Sums of squares for the self-dual ANNNI chain

Each site n ∈ ℤ has a spin ½, with Pauli matrices Xₙ, Yₙ, Zₙ, and

H = Σₙ [−XₙXₙ₊₁ − Zₙ − ZₙZₙ₊₁ − XₙXₙ₊₂].

Bound the ground-state energy per site, e, by writing H as a constant plus squares.

Bounds are rounded outwards (lower ones down, upper ones up), but values after ≈ are rounded to the nearest. Gaps come from the printed numbers.

Term by term, e ≥ −4. Anticommuting terms do better: (−X₁X₂ − Z₁)² = 2 and (−Z₁Z₂ − X₁X₃)² = 2, so e ≥ −√2 − √2 ≥ −2.829.

A square A†A has a nonnegative mean, and a Pauli string's lies in [−1, 1]. Write ≃ for equality once summed over translates.
A = 6 − 3Z₂ − 2Z₁Z₂ − 3X₂X₃ − 2X₂X₄ has A†A = 62 + 12Z₁ − 36Z₂ − 24Z₁Z₂ − 36X₂X₃ + 12X₃X₄ − 24X₂X₄ ≃ 62 − 24Z₁ − 24X₁X₂ − 24Z₁Z₂ − 24X₁X₃.
The summand of H is then ≃ (1/24) A†A − 31/12, so e ≥ −31/12 ≈ −2.5833.

A better choice:
B = 6 + 5Z₂ − 4Z₃ − 2iX₁Y₂ − 8X₂X₃ − 6iY₂X₃ − 3Z₃Z₄ has B†B = 190 − 36Z₂ − 48Z₃ + 24Z₄ − 20X₁X₂ − 156X₂X₃ − 48Y₂Y₃ − 40Z₂Z₃ − 36Z₃Z₄ + 24X₁X₃ − 32X₁Z₂X₃ − 36Y₂Y₃Z₄ − 30Z₂Z₃Z₄ ≃ 190 − 60Z₁ − 176X₁X₂ − 48Y₁Y₂ − 76Z₁Z₂ + 24X₁X₃ − 32X₁Z₂X₃ − 36Y₁Y₂Z₃ − 30Z₁Z₂Z₃.
C = 6 − 2Z₃ + 3iX₁Y₂ − 2iY₁X₂ − 8X₂X₃ − 6iY₂X₃ + 2X₃X₄ − 2Z₃Z₄ has C†C = 161 − 96Z₂ − 24Z₃ + 8Z₄ − 12Z₁Z₂ − 96X₂X₃ − 24Y₂Y₃ + 24X₃X₄ + 8Y₃Y₄ − 24Z₃Z₄ − 36X₁X₃ − 32X₂X₄ + 48X₁Z₂X₃ − 24Y₂Y₃Z₄ ≃ 161 − 112Z₁ − 72X₁X₂ − 16Y₁Y₂ − 36Z₁Z₂ − 68X₁X₃ + 48X₁Z₂X₃ − 24Y₁Y₂Z₃.
D = 6 − 3Z₃ − 3iX₁Y₂ + 2iY₁X₂ + 3iY₂X₃ − 2X₃X₄ − 2Z₃Z₄ − 3X₃X₅ has D†D = 84 − 36Z₃ + 12Z₄ − 12Z₁Z₂ + 18Y₂Y₃ − 24X₃X₄ − 8Y₃Y₄ − 24Z₃Z₄ + 12X₄X₅ − 18X₁X₃ − 36X₃X₅ + 12Y₂Y₃Z₄ ≃ 84 − 24Z₁ − 12X₁X₂ + 10Y₁Y₂ − 36Z₁Z₂ − 54X₁X₃ + 12Y₁Y₂Z₃.
E = 8 − 4Z₃ − 2iX₁Y₂ + iY₁X₂ + 2iY₂X₃ − 3X₃X₄ − 3Z₄Z₅ − 3X₃X₅ has E†E = 116 − 64Z₃ − 4Z₁Z₂ + 16Y₂Y₃ − 48X₃X₄ + 18X₄X₅ − 48Z₄Z₅ − 8X₁X₃ − 48X₃X₅ + 24Z₃Z₄Z₅ ≃ 116 − 64Z₁ − 30X₁X₂ + 16Y₁Y₂ − 52Z₁Z₂ − 56X₁X₃ + 24Z₁Z₂Z₃.
The summand of H is then ≃ 0.00319 B†B + 0.00213 C†C + 0.0131 D†D + 0.004 E†E − 2.51343 + 0.00036 Z₁ − 0.008 X₁X₂ − 0.0078 Y₁Y₂ − 0.00128 Z₁Z₂ − 0.00032 X₁X₃ − 0.00016 X₁Z₂X₃ + 0.00876 Y₁Y₂Z₃ − 0.0003 Z₁Z₂Z₃, so e ≥ −2.54041, after subtracting the sizes of the leftover strings.

Matrix-product states of bond dimension χ give e ≤ −2.364 (χ = 2), −2.369 (χ = 4) and −2.370 (χ = 8 to 32). From its unrounded means, the best has ⟨B†B⟩ = 7.5, ⟨C†C⟩ = 5.2, ⟨D†D⟩ = 7.1 and ⟨E†E⟩ = 5.5. With their weights these contribute 0.024 + 0.011 + 0.093 + 0.022 = 0.150 to its excess of about 0.170 over −2.54041, and the leftover strings the rest. The best product state found has −2.250, which puts the correlation energy at about 0.120. Gaps to −2.370 below are fractions of that.

A semidefinite program finds the best squares built from all strings, of limited length, in a window of sites, with leftover terms of H bounded by their size:

most factors | most sites spanned | window | strings | e ≥ | gap | time
1 | 1 | 4 | 13 | −3.167 | 664% | 0.01 s
1 | 1 | 12 | 37 | −3.144 | 645% | 0.02 s
2 | 2 | 4 | 40 | −2.530 | 133% | 0.02 s
2 | 2 | 10 | 112 | −2.416 | 38% | 0.1 s
2 | 3 | 6 | 100 | −2.436 | 55% | 0.09 s
3 | 3 | 4 | 112 | −2.530 | 133% | 0.07 s
3 | 3 | 6 | 208 | −2.435 | 54% | 0.5 s
2 | 3 | 10 | 184 | −2.402 | 27% | 0.4 s
3 | 3 | 8 | 304 | −2.406 | 30% | 3 s
3 | 4 | 6 | 397 | −2.435 | 54% | 2 s

So −2.402 ≤ e ≤ −2.370. The lower bound comes from the row (2, 3, 10), by a separate certificate that is not printed. The row (2, 3, 10) falls from −2.402 to −2.412 when the squares may not use Xₙ anywhere, −2.411 without Yₙ, −2.405 without XₙXₙ₊₂, −2.405 without Zₙ, −2.404 without YₙXₙ₊₁, −2.404 without XₙYₙ₊₁, −2.404 without XₙXₙ₊₁ and −2.404 without the identity. Other strings, which it uses no more than these, were not tested.

uncertified mean | best row's optimum | trial state
XₙXₙ₊₁ | 0.658 | 0.631
Zₙ | 0.612 | 0.631
ZₙZₙ₊₁ | 0.542 | 0.554
XₙXₙ₊₂ | 0.590 | 0.555
YₙYₙ₊₁ | −0.221 | −0.209
XₙZₙ₊₁Xₙ₊₂ | 0.226 | 0.209
YₙYₙ₊₁Zₙ₊₂ | −0.198 | −0.188
ZₙZₙ₊₁Zₙ₊₂ | 0.488 | 0.497